Local energies for the spin-1/2 XXZ model on a graph of five sites and eight bonds

The bonds ⟨ij⟩ are 1–2, 1–3, 2–3, 2–4, 2–5, 3–4, 3–5, 4–5. H = Σ J [Δ SᵢᶻSⱼᶻ − SᵢˣSⱼˣ − SᵢʸSⱼʸ], in the sector whose total Sᶻ is N below its maximum. Enclose the lowest eigenvalue E₀ for
  (a) N = 2; J = 4; Δ = 1/2
  (b) N = 2; J = 4; Δ = 0
  (c) N = 2; J = 16 on 2–3, 4 on 1–2, 1–3 and 8 elsewhere; Δ = 1/2

Bounds are rounded outwards (lower ones down, upper ones up). Percentages come from the rounded numbers as printed.

(a) No off-diagonal element is positive, so by Perron–Frobenius some ground state is nonnegative and has every symmetry. Up to the site permutations (2 3) and (4 5), the amplitudes (with their weights) are ψ₁ on ↓↓↑↑↑ (2), ψ₂ on ↓↑↑↓↑ (2), ψ₃ on ↑↓↓↑↑ (1), ψ₄ on ↑↓↑↓↑ (4), ψ₅ on ↑↑↑↓↓ (1). The weight w counts the configurations that share an amplitude. H is symmetric for the squared norm Σ wψ², and ⟨H⟩ = Σ wψ(Hψ)/Σ wψ². On the amplitudes, H acts as
  (Hψ)₁ = −2ψ₁ − 4ψ₂ − 2ψ₃
  (Hψ)₂ = −4ψ₁ − 3ψ₂ − 4ψ₄
  (Hψ)₃ = −4ψ₁ − 2ψ₃ − 8ψ₄
  (Hψ)₄ = −2ψ₂ − 2ψ₃ − 5ψ₄ − 2ψ₅
  (Hψ)₅ = −8ψ₄
The row sums are −8, −11, −14, −11, −8, so E₀ ≥ −14 (Gershgorin).

For any positive ψ, the lowest level is a weighted average of the entry-by-entry ratios Hψ/ψ, as the overlap of ψ with that nonnegative ground state shows. So the least ratio is a lower bound (Barta), while ⟨H⟩ is an upper bound. ψ = (3, 4, 5, 4, 3) gives Hψ = (−32, −40, −54, −44, −32), with ratios of about −10.67, −10, −10.8, −11, −10.67. The least gives E₀ ≥ −11, and ⟨H⟩ = (−192 − 320 − 270 − 704 − 96)/(18 + 32 + 25 + 64 + 9) = −791/74 ≤ −10.6891.

ψ = (11, 14, 20, 16, 12) gives Hψ = (−118, −150, −212, −172, −128), with ratios of about −10.73, −10.71, −10.6, −10.75, −10.67. The least gives E₀ ≥ −43/4 = −10.75, and ⟨H⟩ = (−2596 − 4200 − 4240 − 11008 − 1536)/(242 + 392 + 400 + 1024 + 144) = −3930/367 ≤ −10.7084.

ψ = (44, 56, 79, 64, 48) gives Hψ = (−470, −600, −846, −686, −512), with ratios of about −10.68, −10.71, −10.71, −10.72, −10.67. The least gives E₀ ≥ −343/32 ≥ −10.7188, and ⟨H⟩ = (−41360 − 67200 − 66834 − 175616 − 24576)/(3872 + 6272 + 6241 + 16384 + 2304) ≤ −10.7086.

Hence −10.7188 ≤ E₀ ≤ −10.7086, a gap of 0.12% of the trial energy's depth below the best unsymmetrized configuration (at −2). Numerically (uncertified) E₀ ≈ −10.7087, so the lower bound has over 99% of the slack.

(b) Now
  (Hψ)₁ = −2ψ₁ − 4ψ₂ − 2ψ₃
  (Hψ)₂ = −4ψ₁ − 2ψ₂ − 4ψ₄
  (Hψ)₃ = −4ψ₁ − 8ψ₄
  (Hψ)₄ = −2ψ₂ − 2ψ₃ − 4ψ₄ − 2ψ₅
  (Hψ)₅ = −8ψ₄
The row sums are −8, −10, −12, −10, −8, so E₀ ≥ −12.

ψ = (4, 5, 6, 5, 4) gives Hψ = (−40, −46, −56, −50, −40), with ratios of about −10, −9.2, −9.33, −10, −10. The least gives E₀ ≥ −10, and ⟨H⟩ = (−320 − 460 − 336 − 1000 − 160)/(32 + 50 + 36 + 100 + 16) = −1138/117 ≤ −9.7264.

ψ = (10, 12, 15, 13, 11) gives Hψ = (−98, −116, −144, −128, −104), with ratios of about −9.8, −9.67, −9.6, −9.85, −9.45. The least gives E₀ ≥ −128/13 ≥ −9.8462, and ⟨H⟩ = (−1960 − 2784 − 2160 − 6656 − 1144)/(200 + 288 + 225 + 676 + 121) = −7352/755 ≤ −9.7377.

ψ = (56, 67, 83, 73, 60) gives Hψ = (−546, −650, −808, −712, −584), with ratios of about −9.75, −9.70, −9.73, −9.75, −9.73. The least gives E₀ ≥ −712/73 ≥ −9.7535, and ⟨H⟩ = (−61152 − 87100 − 67064 − 207904 − 35040)/(6272 + 8978 + 6889 + 21316 + 3600) ≤ −9.7388.

Hence −9.7535 ≤ E₀ ≤ −9.7388, a gap of 0.15% of the trial energy's depth below the best unsymmetrized configuration (at 0). Numerically E₀ ≈ −9.7389, so the lower bound has over 99% of the slack.

(c) Now
  (Hψ)₁ = −9ψ₁ − 8ψ₂ − 2ψ₃
  (Hψ)₂ = −8ψ₁ − 4ψ₂ − 4ψ₄
  (Hψ)₃ = −4ψ₁ − 2ψ₃ − 16ψ₄
  (Hψ)₄ = −2ψ₂ − 4ψ₃ − 15ψ₄ − 4ψ₅
  (Hψ)₅ = −16ψ₄
The row sums are −19, −16, −22, −25, −16, so E₀ ≥ −25.

ψ = (2, 2, 4, 4, 3) gives Hψ = (−42, −40, −80, −92, −64), with ratios of about −21, −20, −20, −23, −21.33. The least gives E₀ ≥ −23, and ⟨H⟩ = (−168 − 160 − 320 − 1472 − 192)/(8 + 8 + 16 + 64 + 9) = −2312/105 ≤ −22.0190.

ψ = (7, 7, 16, 18, 13) gives Hψ = (−151, −156, −348, −400, −288), with ratios of about −21.57, −22.29, −21.75, −22.22, −22.15. The least gives E₀ ≥ −156/7 ≥ −22.2858, and ⟨H⟩ = (−2114 − 2184 − 5568 − 28800 − 3744)/(98 + 98 + 256 + 1296 + 169) ≤ −22.1231.

ψ = (20, 21, 47, 54, 39) gives Hψ = (−442, −460, −1038, −1196, −864), with ratios of about −22.1, −21.90, −22.09, −22.15, −22.15. The least gives E₀ ≥ −288/13 ≥ −22.1539, and ⟨H⟩ = (−17680 − 19320 − 48786 − 258336 − 33696)/(800 + 882 + 2209 + 11664 + 1521) ≤ −22.1256.

Hence −22.1539 ≤ E₀ ≤ −22.1256, a gap of 0.15% of the trial energy's depth below the best unsymmetrized configuration (at −3). Numerically E₀ ≈ −22.1259, so the lower bound has 99% of the slack.